The order of the low levels of Be₂H⁷⁺ (isosceles triangle with apex angle 120°, R = 0.8 bohr)

Two electrons move in the continuum around fixed nuclei: Be(1) and Be(2) are each a distance R from H, at an angle of 120°, where R = 0.8. In atomic units Ĥ = h₁ + h₂ + 1/r₁₂, with h = −∇²/2 − 4/r_Be(1) − 1/r_H − 4/r_Be(2). Energies omit the nuclear repulsion, 2·4/0.8 + 16/1.3856 ≈ 21.547. The point group is C2v, with Be(1) at (0, 0.69, −0.04), H at (0, 0, 0.36) and Be(2) at (0, −0.69, −0.04). Levels are numbered 1¹A₁, 2¹A₁, … in each sector. How much of their order can be proved?

Bounds are rounded outwards (lower ones down, upper ones up). Gaps come from the printed numbers.

The states of h below −2.1 are counted by the eigenvalues above 1 of its Birman–Schwinger kernel. Expanding that in 1950 Sturmians, with a bound on the rest, shows that eigenvalue number 28 is at most 0.973, so there are only 27: 11×a₁ + 7×b₂ + 6×b₁ + 3×a₂. Gaussian orbitals |i⟩ approximate those, and 6×a₁ + 3×b₁ + 3×b₂ + a₂ more allow for correlation. Bounds on their residuals prove h ≥ Σ eᵢ|i⟩⟨i| − 2.1(1 − P), where P projects on all 40. These are the main ones used below, with their radius about the centre of charge, their mean inverse distance from each kind of centre (which shows where they sit) and their e:

orbital | √⟨r²⟩ | ⟨1/r_Be(1)⟩ | ⟨1/r_H⟩ | e
1a₁ | 0.743 | 2.26 | 1.45 | −12.544
1b₂ | 0.797 | 2.46 | 1.25 | −11.902
2a₁ | 0.855 | 1.37 | 2.05 | −6.793
1b₁ | 1.05 | 1.01 | 1.11 | −5.983
3a₁ | 1.0 | 1.12 | 1.05 | −5.939
4a₁ | 1.5 | 0.86 | 0.83 | −4.879
2b₂ | 1.3 | 0.96 | 0.94 | −4.561
1a₂ | 1.3 | 0.95 | 0.86 | −4.490
3b₂ | 1.7 | 0.87 | 0.69 | −4.368

Without repulsion a configuration has its bare energy, the sum of its e. A state with an electron outside P is only known to lie above −12.544 − 2.1 = −14.644, a ceiling on every bound from these orbitals. Bazley's projection restores part of the repulsion: by Cauchy–Schwarz, 1/r₁₂ is at least the operator that is (Q r₁₂ Q)⁻¹ on a set Q of configurations and 0 elsewhere, so that replacement lowers every level. Here Q holds all 1600 products, and the true Ĥ in the same space gives upper bounds (28 s). Each gap is relative to the level's distance below the one-electron ion at −12.542.

level | leading configuration (uncertified) | its bare energy | lower | upper | gap
1¹A₁ | (1a₁)² 82% | −12.544 − 12.544 = −25.088 | −23.922 | −23.895 | 0.24%
1³B₂ | 1a₁ 1b₂ over 99% | −12.544 − 11.902 = −24.446 | −23.669 | −23.662 | 0.063%
1¹B₂ | 1a₁ 1b₂ 98% | −12.544 − 11.902 = −24.446 | −22.320 | −22.116 | 2.1%
2¹A₁ | (1b₂)² 80% | −11.902 − 11.902 = −23.804 | −22.044 | −21.859 | 2.0%
1³A₁ | 1a₁ 2a₁ 98% | −12.544 − 6.793 = −19.337 | −18.318 | −18.297 | 0.36%
3¹A₁ | 1a₁ 2a₁ 91% | −12.544 − 6.793 = −19.337 | −18.078 | −17.997 | 1.5%
2³B₂ | 1b₂ 2a₁ 98% | −11.902 − 6.793 = −18.695 | −17.699 | −17.677 | 0.43%
1³B₁ | 1a₁ 1b₁ 98% | −12.544 − 5.983 = −18.527 | −17.638 | −17.624 | 0.28%
2³A₁ | 1a₁ 3a₁ 98% | −12.544 − 5.939 = −18.483 | −17.553 | −17.535 | 0.36%
1¹B₁ | 1a₁ 1b₁ 97% | −12.544 − 5.983 = −18.527 | −17.539 | −17.506 | 0.66%
2¹B₂ | 1b₂ 2a₁ 88% | −11.902 − 6.793 = −18.695 | −17.521 | −17.453 | 1.4%
4¹A₁ | 1a₁ 3a₁ 91% | −12.544 − 5.939 = −18.483 | −17.402 | −17.338 | 1.3%
1³A₂ | 1b₂ 1b₁ 94% | −11.902 − 5.983 = −17.885 | −17.010 | −16.997 | 0.29%
1¹A₂ | 1b₂ 1b₁ 89% | −11.902 − 5.983 = −17.885 | −17.002 | −16.983 | 0.43%
3³B₂ | 1b₂ 3a₁ 94% | −11.902 − 5.939 = −17.841 | −16.930 | −16.913 | 0.39%
3¹B₂ | 1b₂ 3a₁ 82% | −11.902 − 5.939 = −17.841 | −16.841 | −16.781 | 1.4%
3³A₁ | 1a₁ 4a₁ 97% | −12.544 − 4.879 = −17.423 | −16.727 | −16.717 | 0.24%
5¹A₁ | 1a₁ 4a₁ 94% | −12.544 − 4.879 = −17.423 | −16.671 | −16.647 | 0.58%
4¹B₂ | 1a₁ 3b₂ 58% | −12.544 − 4.368 = −16.912 | −16.337 | −16.326 | 0.29%
4³B₂ | 1a₁ 3b₂ 56% | −12.544 − 4.368 = −16.912 | −16.337 | −16.326 | 0.29%
5³B₂ | 1a₁ 2b₂ 74% | −12.544 − 4.561 = −17.105 | −16.237 | −16.212 | 0.68%
2³A₂ | 1a₁ 1a₂ 93% | −12.544 − 4.490 = −17.034 | −16.190 | −16.163 | 0.75%

The same calculation puts every other level at −16.157 or above, so exactly 11·1 + 11·3 = 44 states lie lower, counting each level's spin and spatial degeneracy. The proved order is 1¹A₁ < 1³B₂ < 1¹B₂ < 2¹A₁ < 1³A₁ < 3¹A₁ < 2³B₂ < 1³B₁ < {2³A₁, 1¹B₁, 2¹B₂} < 4¹A₁ < {1³A₂, 1¹A₂} < 3³B₂ < 3¹B₂ < 3³A₁ < 5¹A₁ < {4¹B₂, 4³B₂} < 5³B₂ < 2³A₂, with chains of overlapping enclosures in braces. Within braces, 2³A₁ lies below 2¹B₂. Repulsion puts 2³A₁ below 2¹B₂, although 1a₁ 3a₁ starts 0.212 above 1b₂ 2a₁.

Separate Temple–Lehmann bounds with correlated Gaussians narrow 1¹A₁ to [−23.897161, −23.8971221], 1³B₂ to [−23.6628851, −23.6628471], 1¹B₂ to [−22.1283460, −22.1283202] and 2¹A₁ to [−21.870184, −21.870098].

Where one configuration makes up at least half of both a triplet and a singlet of the same symmetry, the best of these enclosures test Hund's rule. The means are those of the pure configuration in each spin:

configuration | levels | ⟨r₁₂⟩ | ⟨1/r₁₂⟩ | singlet − triplet | lower level
1a₁ 1b₂ | 1³B₂, 1¹B₂ | 1.37, 0.553 | 0.787, 2.47 | [1.5345011, 1.5345649] | triplet
1a₁ 2a₁ | 1³A₁, 3¹A₁ | 1.08, 0.999 | 1.07, 1.43 | [0.219, 0.321] | triplet
1b₂ 2a₁ | 2³B₂, 2¹B₂ | 1.15, 1.01 | 1.04, 1.36 | [0.156, 0.246] | triplet
1a₁ 1b₁ | 1³B₁, 1¹B₁ | 1.25, 1.15 | 0.939, 1.10 | [0.085, 0.132] | triplet
1a₁ 3a₁ | 2³A₁, 4¹A₁ | 1.20, 1.12 | 0.978, 1.19 | [0.133, 0.215] | triplet
1b₂ 1b₁ | 1³A₂, 1¹A₂ | 1.24, 1.22 | 0.947, 1.04 | [−0.005, 0.027] | undecided
1b₂ 3a₁ | 3³B₂, 3¹B₂ | 1.22, 1.16 | 0.980, 1.13 | [0.072, 0.149] | triplet
1a₁ 4a₁ | 3³A₁, 5¹A₁ | 1.57, 1.55 | 0.748, 0.861 | [0.046, 0.080] | triplet
1a₁ 3b₂ | 4³B₂, 4¹B₂ | 1.69, 1.67 | 0.731, 0.831 | [−0.011, 0.011] | undecided